The monomer–dimer gas on a two-dimensional net with coordination 4 and 5

The infinite net has sites A to E in each cell (r₁,r₂). The bonds are A–A(0,1), A–B, A–D(−1,0), B–B(0,1), B–C, C–C(0,1), C–E, C–E(0,−1), D–D(0,1), D–E, D–E(0,−1) and their translates, where a bare letter means cell 0. Dimers cover bonds, no two sharing a site, with activity z = 1. Bound the pressure p = lim (ln Z)/N per site.

Bounds are rounded outwards (lower ones down, upper ones up). Gaps and percentages come from the printed numbers.

By Heilmann–Lieb the matching polynomial's roots are real, with squares x ≤ 4(5 − 1) = 16. So p is the mean of g(x) = ½ ln(1 + x), whose derivatives alternate in sign. By Godsil, ⟨xᵏ⟩ counts closed walks of length 2k on the tree of self-avoiding paths.

From A or B, the paths of 1, 2, … steps number 4, 13, 44, 140, 452, and the closed walks of 2, 4, … steps 4, 4² + 3×3 + 4 = 29, 4³ + 2×4×13 + 3×3² + 4² + 44 = 255, then 2474 and 25487.
From C or D, the paths of 1, 2, … steps number 5, 17, 55, 176, 542, and the closed walks of 2, 4, … steps 5, 5² + 3×3 + 2×4 = 42, 5³ + 2×5×17 + 3×3² + 2×4² + 55 = 409, then 4277 and 46636.
From E, the paths of 1, 2, … steps number 4, 16, 52, 164, 504, and the closed walks of 2, 4, … steps 4, 4² + 4×4 = 32, 4³ + 2×4×16 + 4×4² + 52 = 308, then 3216 and 35116.
With two rings of 3 bonds per cell, the mean first departs from that on the tree of all non-reversing paths at k = 3: 1648/5 − 6×2/5 = 1636/5.

For k = 0, 1, …, the moments mₖ = ⟨xᵏ⟩ begin 1, 22/5, 174/5, 1636/5, 16718/5, 179362/5, 397284, 22494382/5. The means of (16 − x)xᵏ begin 58/5, 178/5, 1148/5, 9458/5, 88126/5, 883372/5.

A Gauss, Radau or Lobatto rule replaces the spectrum by a few weighted nodes with the same moments up to order K, fixing none, one or both ends of x's range as nodes. The others are the roots of a polynomial that is orthogonal under the weight which vanishes at those ends. The rule integrates a Hermite interpolant of g, whose remainder has one sign, so rules with a node at 0 give lower bounds and the others upper bounds.
K = 1: Lobatto gives (29/40) g(0) + (11/40) g(16), so p ≥ 0.389.
   Gauss gives g(22/5), so p ≤ 0.844.
K = 2: Radau gives (193/435) g(0) + (242/435) g(87/11), so p ≥ 0.608.
   Radau gives 0.8971 g(89/29) + (193/1875) g(16) ≈ 0.6295 + 0.1458, so p ≤ 0.776.
K = 3: Lobatto gives 0.3800 g(0) + 0.57796 g(574/89) + 0.04203 g(16) ≈ 0 + 0.5803 + 0.0595, so p ≥ 0.639.
   Gauss, from the roots of 193x² − 2176x + 2858, gives 0.6502 g(1.518) + 0.34983 g(9.7569) ≈ 0.300 + 0.416, so p ≤ 0.716.
K = 4: Radau, from the roots of 1429x² − 20783x + 58109, gives 0.2821 g(0) + 0.4763 g(3.777) + 0.2416 g(10.77) ≈ 0 + 0.372 + 0.298, so p ≥ 0.670.
   Radau, from the roots of 1745x² − 17211x + 18281, gives 0.58850 g(1.2108) + 0.3942 g(8.652) + 0.01729 g(16) ≈ 0.2334 + 0.4469 + 0.0245, so p ≤ 0.705.
K = 5: Lobatto, from the roots of 91405x² − 1207161x + 2928721, gives 0.2558 g(0) + 0.4539 g(3.203) + 0.2833 g(10.00) + 0.006994 g(16) ≈ 0 + 0.3259 + 0.3397 + 0.0099, so p ≥ 0.675.
   Gauss, from the roots of 81965x³ − 1457093x² + 6320981x − 3924428, gives 0.4643 g(0.7427) + 0.3571 g(5.675) + 0.1786 g(11.36) ≈ 0.129 + 0.339 + 0.225, so p ≤ 0.693.
K = 6: Radau, from the roots of 981107x³ − 20594999x² + 121529759x − 175223024, gives 0.2065 g(0) + 0.3795 g(2.137) + 0.2752 g(7.126) + 0.13877 g(11.728) ≈ 0 + 0.2169 + 0.2883 + 0.1765, so p ≥ 0.6817.
   Radau, from the roots of 4993675x³ − 82353855x² + 321793831x − 171849216, gives 0.4304 g(0.6325) + 0.3541 g(5.019) + 0.21274 g(10.840) + 0.002773 g(16) ≈ 0.1055 + 0.3178 + 0.2629 + 0.0039, so p ≤ 0.6901.

Gaps are relative to the last row's midpoint, p ≈ 0.685, and some odd K are skipped.
K | p ≥ | p ≤ | gap/p
6 | 0.6817 | 0.6901 | 1.2%
7 | 0.6829 | 0.6872 | 0.63%
8 | 0.6844 | 0.6866 | 0.32%
10 | 0.68508 | 0.68567 | 0.086%
12 | 0.68526 | 0.68543 | 0.025%
14 | 0.685316 | 0.685364 | 0.0070%
These rules and 14 exact moments took 2 s. The Mayer series begins 11/5 − 87/10 + 818/15 − 8359/20 ≈ −369.9, with growing terms. Over a range of z, K = 8 gives:
z | p ≥ | p ≤
1/4 | 0.317085 | 0.317106
1/2 | 0.48107 | 0.48138
1 | 0.6844 | 0.6866
2 | 0.9198 | 0.9291
4 | 1.178 | 1.205
10 | 1.540 | 1.608

The covered share of the sites is ρ = ⟨zx/(1 + zx)⟩. Its derivatives in x alternate too, and the rules without the top node are Padé approximants. These are the first few.
ρ ≤ 22z/(5 + 22z) ≤ 0.8149
ρ ≥ 242z/(55 + 435z) ≥ 0.4938
ρ ≤ (4246z + 14290z²)/(965 + 10880z + 14290z²) ≤ 0.7093
ρ ≥ (31438z + 208580z²)/(7145 + 103915z + 290545z²) ≥ 0.5976
ρ ≤ (1803230z + 17794136z² + 19622140z³)/(409825 + 7285465z + 31604905z² + 19622140z³) ≤ 0.6657
K = 14 gives 0.64175 ≤ ρ ≤ 0.64214. The Bethe approximation, which ignores rings, gives p ≈ 0.6865, and that lies 0.17% of p above the upper bound.